Weighted cluster bounds for the Hubbard model on a two-dimensional net with triangles, four-rings and four sites per cell at n = 1

Spin-½ electrons move on an infinite two-dimensional lattice with sites A, B, C and D in each cell. Each cell's bonds, with the far end's cell offset in brackets, are of five types:
  α: A–B, A–D
  β: A–C, A–C(0,1)
  γ: B–C, D–C(0,1)
  δ: B–D
  ζ: A–C(1,0), A–C(1,1)
Coordination numbers are 6 for A and C, and 3 for B and D.

  H = −Σ_bonds t T_ij + Σ_sites U d_i,

with T_ij = Σ_σ (c†_iσ c_jσ + h.c.), n_i = n_i↑ + n_i↓ and d_i = n_i↑ n_i↓. Here t = 1 and U = 6. There is n = 1 electron per site, and e is the ground-state energy per site. How well do clusters of 2 to 8 sites, and stars, bound e from below?

Bounds are rounded outwards (lower ones down, upper ones up), and levels are rounded down unless marked “about”. Unless stated otherwise, gaps and percentages come from the printed numbers.

Single bonds. Sharing each site's terms equally among its bonds writes H − μ Σ n_i, with μ = 3, as a sum of two-site operators h.
  α, 2 per cell (1 = A, 2 = B): h = −T_12 + d_1 + 2 d_2 − 0.5 n_1 − n_2. With N = 0 to 4 electrons the lowest levels are 0, −0.75 − 0.25√17 ≥ −1.7808, −0.75 − 0.25√73 ≥ −2.8861, −0.75 − 0.25√17 ≥ −1.7808 and 0.
  β, 2 per cell (1 = A, 2 = C): h = −T_12 + (d_1 + d_2) − 0.5(n_1 + n_2). The levels are 0, −1.5, −0.5 − 0.5√17 ≥ −2.5616, −1.5 and 0.
  γ, 2 per cell (1 = B, 2 = C): h = −T_12 + 2 d_1 + d_2 − n_1 − 0.5 n_2. The levels are 0, −0.75 − 0.25√17 ≥ −1.7808, −0.75 − 0.25√73 ≥ −2.8861, −0.75 − 0.25√17 ≥ −1.7808 and 0.
  δ, 1 per cell (1 = B, 2 = D): h = −T_12 + 2(d_1 + d_2) − (n_1 + n_2). The levels are 0, −2, −1 − √5 ≥ −3.2361, −2 and 0.
  ζ, 2 per cell (1 = A, 2 = C): the same h as β.
A cell has ⟨Σ n_i⟩ = 4, so e ≥ [2 × (−2.8861) + 2 × (−2.5616) + 2 × (−2.8861) − 3.2361 + 2 × (−2.5616) + 3 × 4]/4 ≥ −3.2568.

Stars. Give each site its own terms, with μ = 3, and half of each of its bonds. Its neighbours then enter through a single orbital 2, with hopping ½√(Σt²).
  A: Σt² = 6 × 1², so h = −√1.5 T_12 + 6 d_1 − 3 n_1, with lowest levels 0, −1.5 − 0.5√15 ≥ −3.4365, −1.5 − 0.5√33 ≥ −4.3723, −1.5 − 0.5√15 ≥ −3.4365 and 0 for N = 0 to 4.
  B and D: Σt² = 3 × 1², so h = −√0.75 T_12 + 6 d_1 − 3 n_1, with lowest levels 0, −1.5 − √3 ≥ −3.2321, −1.5 − 0.5√21 ≥ −3.7913, −1.5 − √3 ≥ −3.2321 and 0 for N = 0 to 4.
  C: Σt² = 6 × 1², so h = −√1.5 T_12 + 6 d_1 − 3 n_1, with lowest levels 0, −1.5 − 0.5√15 ≥ −3.4365, −1.5 − 0.5√33 ≥ −4.3723, −1.5 − 0.5√15 ≥ −3.4365 and 0 for N = 0 to 4.
So e ≥ [−4.3723 + 2 × (−3.7913) − 4.3723 + 3 × 4]/4 = −1.0818.

Upper bounds come from trial states. Uncorrelated sites, filled at random so as to minimize just the on-site terms, have energy 0. A Hartree–Fock state in a doubled cell (local spins up to 0.44, hardly any net spin) gives e ≤ −0.5504. Separate strips holding 8/9 of the bonds, in matrix-product states of bond dimension 120, give e ≤ −0.5591. A gap is the distance from a lower bound to −0.5591, relative to the energy 0.5591 gained over the uncorrelated sites.

Anderson's clusters. Averaging a ground state over the lattice's symmetries keeps its energy and gives equivalent terms equal means. The equivalent sites are B ~ D. So if a cluster operator h has the same total coefficient, for each type of term, as one cell of H − μ Σ n_i, then 4e − 4μ = ⟨h⟩, which is at least the lowest level λ of h over all sectors of particle number and Sᶻ. Each bound has its own best μ, and a cluster's means refer to a mixture of the lowest states of h with the right density. Several clusters (I, II, …) may share h, and then their λ add. In equal sharing, each of them counts once for every symmetric copy that it has per cell. The table gives the lower bound on e when each total is shared equally, and when the shares are optimized. Sites are named by position, so B10 is site B of cell (1,0).
row | sites | shape | bonds | largest sector | equal weights | optimized | gap | seconds
(a) | A00 B00 C00; A00 B00 D00; A00 B00 C10 | triangle; triangle; path | 1α 1β 1γ; 2α 1δ; 1α 1ζ | 9 | −2.0918 | −1.8660 | 234% | 0.3
(b) | A00 B00 C00 D00; A00 B00 D00 C10 | two triangles; triangle, one dangling site | 2α 1β 1γ 1δ; 2α 1δ 1ζ | 36 | −1.8523 | −1.6783 | 200% | 0.3
(c) | A00 A10 B10 C10 D10 | two triangles, one dangling site | 2α 1β 1γ 1δ 1ζ | 100 | −1.2801 | −1.2366 | 121% | 0.2
(d) | A00 B00 C00 D00 C10 | two triangles, one dangling site | 2α 1β 1γ 1δ 1ζ | 100 | −1.4778 | −1.3437 | 140% | 0.2
(e) | A00 A10 B10 C10 D10 C11 | three triangles, 4-ring | 2α 2β 2γ 1δ 2ζ | 400 | −1.0613 | −1.0314 | 84% | 0.3
(f) | A00 B00 C00 D00 C01 C10 | three triangles, one dangling site | 2α 2β 2γ 1δ 1ζ | 400 | −1.2913 | −1.2612 | 126% | 0.4
(g) | A00 B00 D00 A01 B01 C01 C11 | three triangles, 4-ring | 3α 2β 2γ 1δ 2ζ | 1225 | −1.1157 | −1.0481 | 87% | 2
(h) | A00 B00 C00 D00 C01 C10 C11 | three triangles, two dangling sites | 2α 2β 2γ 1δ 2ζ | 1225 | −1.0708 | −1.0491 | 88% | 1
(i) | A00 B00 D00 A01 B01 C01 D01 C11 | four triangles, 4-ring | 4α 2β 2γ 2δ 2ζ | 4900 | −1.0743 | −1.0181 | 82% | 10
(j) | A00 A10 B10 C10 D10 C11 C20 C21 | three triangles, 4-ring, two dangling sites | 2α 2β 2γ 1δ 4ζ | 4900 | −1.0080 | −0.9135 | 63% | 5
With equal weights (f), (g), (h) and (i) each lose to some smaller cluster. At equal size, optimized (j) beats (i) despite having fewer bonds.

Number the sites as listed, from 1. Row (a) has bonds α 12, β 13, γ 23 in I, α 12 13, δ 23 in II and α 12, ζ 13 in III. Its optimized weights, at μ = 4.7, round to
  h on I = −1.62 T_12 − 2 T_13 − 2 T_23 + 0.21 d_1 + 5.23 d_2 + 6.19 d_3 − 1.48 n_1 − 2.87 n_2 − 4.96 n_3.
  h on II = −0.28(T_12 + T_13)/2 − T_23 + 6.77(d_2 + d_3)/2 − 0.01 n_1 − 6.53(n_2 + n_3)/2.
  h on III = −0.1 T_12 − 2 T_13 + 5.79 d_1 − 0.19 d_3 − 3.21 n_1 + 0.26 n_3.
With 0, 1, 2, … electrons the lowest levels are about 0.00, −7.29, −12.975, −12.978, −12.973, −10.87, −6.99 on I; 0.00, −4.27, −7.479, −7.481, −7.482, −7.43, −6.31 on II; 0.00, −4.12, −5.807, −5.806, −5.806, −3.99, −0.30 on III. The proved minima give e ≥ [−12.9779 − 7.4823 − 5.8069 + 4.7 × 4]/4 ≥ −1.8668. A separate certificate, not shown, has less rounded coefficients, and its own minima over all particle numbers give −1.8660.

Row (c) has bonds α 23 25, β 24, γ 34, δ 35, ζ 14. Its optimized weights, at μ = 3.4, round to
  h = −1.27 T_23 − 0.73 T_25 − 2 T_24 − 2 T_34 − T_35 − 2 T_14 + 3.49 d_1 + 2.51 d_2 + 9.9 d_3 + 2.1 d_5 + 6 d_4 − 1.85 n_1 − 1.55 n_2 − 5.17 n_3 − 1.63 n_5 − 3.4 n_4.
The levels are about 0.00, −7.70, −13.79, −16.34, −18.23, −18.550, −18.17, −17.08, −14.21, −9.52, −3.20. The proved minimum gives e ≥ [−18.5505 + 3.4 × 4]/4 ≥ −1.2377. A separate certificate with less rounded coefficients gives −1.2366.

Row (e) has bonds α 23 25, β 24 26, γ 34 56, δ 35, ζ 14 16. Its optimized weights, at μ = 3.53, round to
  h = −2(T_23 + T_25)/2 − 2(T_24 + T_26)/2 − 2(T_34 + T_56)/2 − T_35 − 2(T_14 + T_16)/2 + 2.82 d_1 + 3.18 d_2 + 12(d_3 + d_5)/2 + 6(d_4 + d_6)/2 − 0.89 n_1 − 2.64 n_2 − 7.06(n_3 + n_5)/2 − 3.53(n_4 + n_6)/2.
The levels are about 0.00, −5.95, −11.16, −13.73, −16.00, −17.39, −18.246, −18.00, −16.89, −14.26, −11.48, −8.09, −4.24. The proved minimum gives e ≥ [−18.2456 + 3.53 × 4]/4 = −1.0314.

Row (j) has bonds α 23 25, β 24 26, γ 34 56, δ 35, ζ 14 16 27 28. In its certificate, at μ = 3.25, h is the sum over rows of the coefficient times the average of the operators.
operators | equal share | mean at equal shares (uncertified) | optimized coefficient, rounded
T_ij on ζ bonds, total −2:
  T_14, T_16 | 1/2 | 0.41 | −1.15
  T_27, T_28 | 1/2 | 0.82 | −0.85
d_i on A, total 6:
  d_1 | 1/2 | 0.02 | 1.06
  d_2 | 1/2 | 0.17 | 4.94
d_i on C, total 6:
  d_4, d_6 | 1/2 | 0.13 | 5.71
  d_7, d_8 | 1/2 | 0.10 | 0.29
n_i on A, total −3.25:
  n_1 | 1/2 | 0.97 | −0.34
  n_2 | 1/2 | 0.98 | −2.91
n_i on C, total −3.25:
  n_4, n_6 | 1/2 | 0.94 | −3.12
  n_7, n_8 | 1/2 | 1.07 | −0.13
The terms that leave no choice add −2(T_23 + T_25)/2 − 2(T_24 + T_26)/2 − 2(T_34 + T_56)/2 − T_35 + 12(d_3 + d_5)/2 − 6.5(n_3 + n_5)/2.
The levels are about 0.00, −5.81, −10.79, −13.14, −15.00, −15.80, −16.34, −16.625, −16.654, −16.656, −16.59, −15.91, −14.79, −12.53, −9.63, −6.11, −2.00. The proved minimum gives e ≥ [−16.6558 + 3.25 × 4]/4 ≥ −0.9140. A separate certificate with less rounded coefficients gives −0.9135. Equal weights let ⟨T_27⟩ exceed ⟨T_14⟩ by 0.41, and the optimum brings both to about 0.88.

Reweighting (j) gains 0.0945, or 21% of its gap at equal weights. By the unrounded bounds of separate runs, reweighting only d_i gives 21% of that gain, only n_i gives 7% and only T_ij gives 7%. Reweighting all but d_i gives 11%, all but n_i gives 26% and all but T_ij gives 97%.

The gap 0.3544 of (j) splits among the terms of H by the difference of their uncertified means:
term | coefficient per site | mean in the bound | in the best trial state | part of the gap
T_ij on α bonds | −0.5 | 0.55648 | 0.43671 | 0.060
T_ij on β bonds | −0.5 | 0.59388 | 0.46095 | 0.066
T_ij on γ bonds | −0.5 | 1.04089 | 0.51245 | 0.264
T_ij on δ bonds | −0.25 | 0.31962 | 0.62107 | −0.075
T_ij on ζ bonds | −0.5 | 0.88476 | 0.28271 | 0.301
d_i on A | 1.5 | 0.14451 | 0.08658 | −0.087
d_i on B and D | 3 | 0.08828 | 0.05910 | −0.088
d_i on C | 1.5 | 0.14855 | 0.09023 | −0.087

Result: −0.9135 ≤ e ≤ −0.5591, a gap of 63%. The lower bound comes from the separate certificate for row (j). The best mean-field energy found, −0.5504, is too high by 0.0087 to 0.3631.